The hyperfine ground state of a quantum dot with 224 nuclei

A spin 1/2, S₁, has H = Σ A S₁·I (model values, MHz) with 24 × ⁷⁵As (I = 3/2, A = 50), 100 × ¹¹⁵In (I = 9/2, A = 24) and 100 × ⁷¹Ga (I = 3/2, A = 10). Bound the lowest energy E₀.

Bounds are rounded outwards (lower ones down, upper ones up), term by term in the sums for δ and for the coupled state. Errors come from the printed bounds.

E₀ is at least the sum of the minima of H's parts, and for spins a ≤ b a dot product lies between −a(b+1) and ab. Nucleus by nucleus, E₀ ≥ −24×50×(1/2)×(3/2 + 1) − 100×24×(1/2)×(9/2 + 1) − 100×10×(1/2)×(3/2 + 1) = −9350.

Call the groups' total spins S₂ to S₄. A star of bonds has no sign problem, so by Perron–Frobenius the ground state has each at its largest size, K = 24×3/2 = 36 for S₂, 100×9/2 = 450 for S₃ and 100×3/2 = 150 for S₄. Lieb–Mattis gives its total spin, S = |36 + 450 + 150 − 1/2| = 1271/2. The collinear state gives E₀ ≤ −(1/2)×(50×36 + 24×450 + 10×150) = −7050, and group by group E₀ ≥ −50×(1/2)×(36 + 1) − 24×(1/2)×(450 + 1) − 10×(1/2)×(150 + 1) = −7092.

Slice the couplings into nested layers, each with one coupling to a sum of spins S(…):
  26 S₁·S₂ ≥ −26×(1/2)×(36 + 1) = −481
  14 S₁·S(2,3) ≥ −14×(1/2)×(486 + 1) = −3409
  10 S₁·S(2,3,4) ≥ −10×(1/2)×(636 + 1) = −3185
So E₀ ≥ −7075.

For spin 1/2 and A > 0 the ground state has every group up and the central spin down, mixed with single flip-flops. Its energy is −ΣAK/2 − δ, where the secular equation reads δ = Σ A²K/(2ΣAK + 2δ − A). Here 2ΣAK = 28200 and A²K = 50²×36 = 90000, 24²×450 = 259200, 10²×150 = 15000. The right side falls with δ, so upper and lower bounds alternate, starting from half the largest A:
  δ ≤ 25 gives δ ≥ 90000/28200 + 259200/28226 + 15000/28240 ≥ 3.19 + 9.18 + 0.53 = 12.9
  δ ≥ 12.9 gives δ ≤ 90000/28175.8 + 259200/28201.8 + 15000/28215.8 ≤ 3.2 + 9.2 + 0.54 = 12.94
So E₀ ≥ −(28200/4 + 12.94) = −7062.94, and E₀ ≤ −7062.9.

From above, couple spins of sizes a and b to c (a ⊗ b → c), step by step. In a coupled state Sᵢ acts as gᵢS(X) (projection theorem), with g = 1 at first. Joining X to Y adds the energy G times the product S(X)·S(Y), where G = Σ A gᵢgⱼ over the bonds between them:
  Align S(2,3) to 486: g = 2/27 for spin 36 and 25/27 for spin 450.
  S₁ with S(2,3), 1/2 ⊗ 486 → 971/2: product (236195.75 − 0.75 − 236682)/2 = −243.5, G = 50×(2/27) + 24×(25/27) = 700/27, energy < −6312.96; g scales by (0.75 − 243.5)/236195.75 = −1/973 and 974/973.
  S(1,2,3) with S₄, 971/2 ⊗ 150 → 1271/2: product (404495.75 − 236195.75 − 22650)/2 = 72825, G = 10×(−1/973) = −10/973, energy < −748.45.
So E₀ ≤ −6312.96 − 748.45 < −7061.4, with S = 1271/2.

Diagonalizing 4 states certifies −7062.917 ≤ E₀ ≤ −7062.916 MHz. Measured from the upper end, and relative to the 12.916 that it gains below the collinear state, the errors are 17707% for nuclei, 225% for groups, 94% for layers, 0.19% for δ's lower bound on E₀ and 12% for the coupled state. At total Sᶻ = 1271/2, ⟨Sᶻ⟩ ≈ −0.499 for S₁, 36.000 for S₂, 449.999 for S₃ and 150.000 for S₄.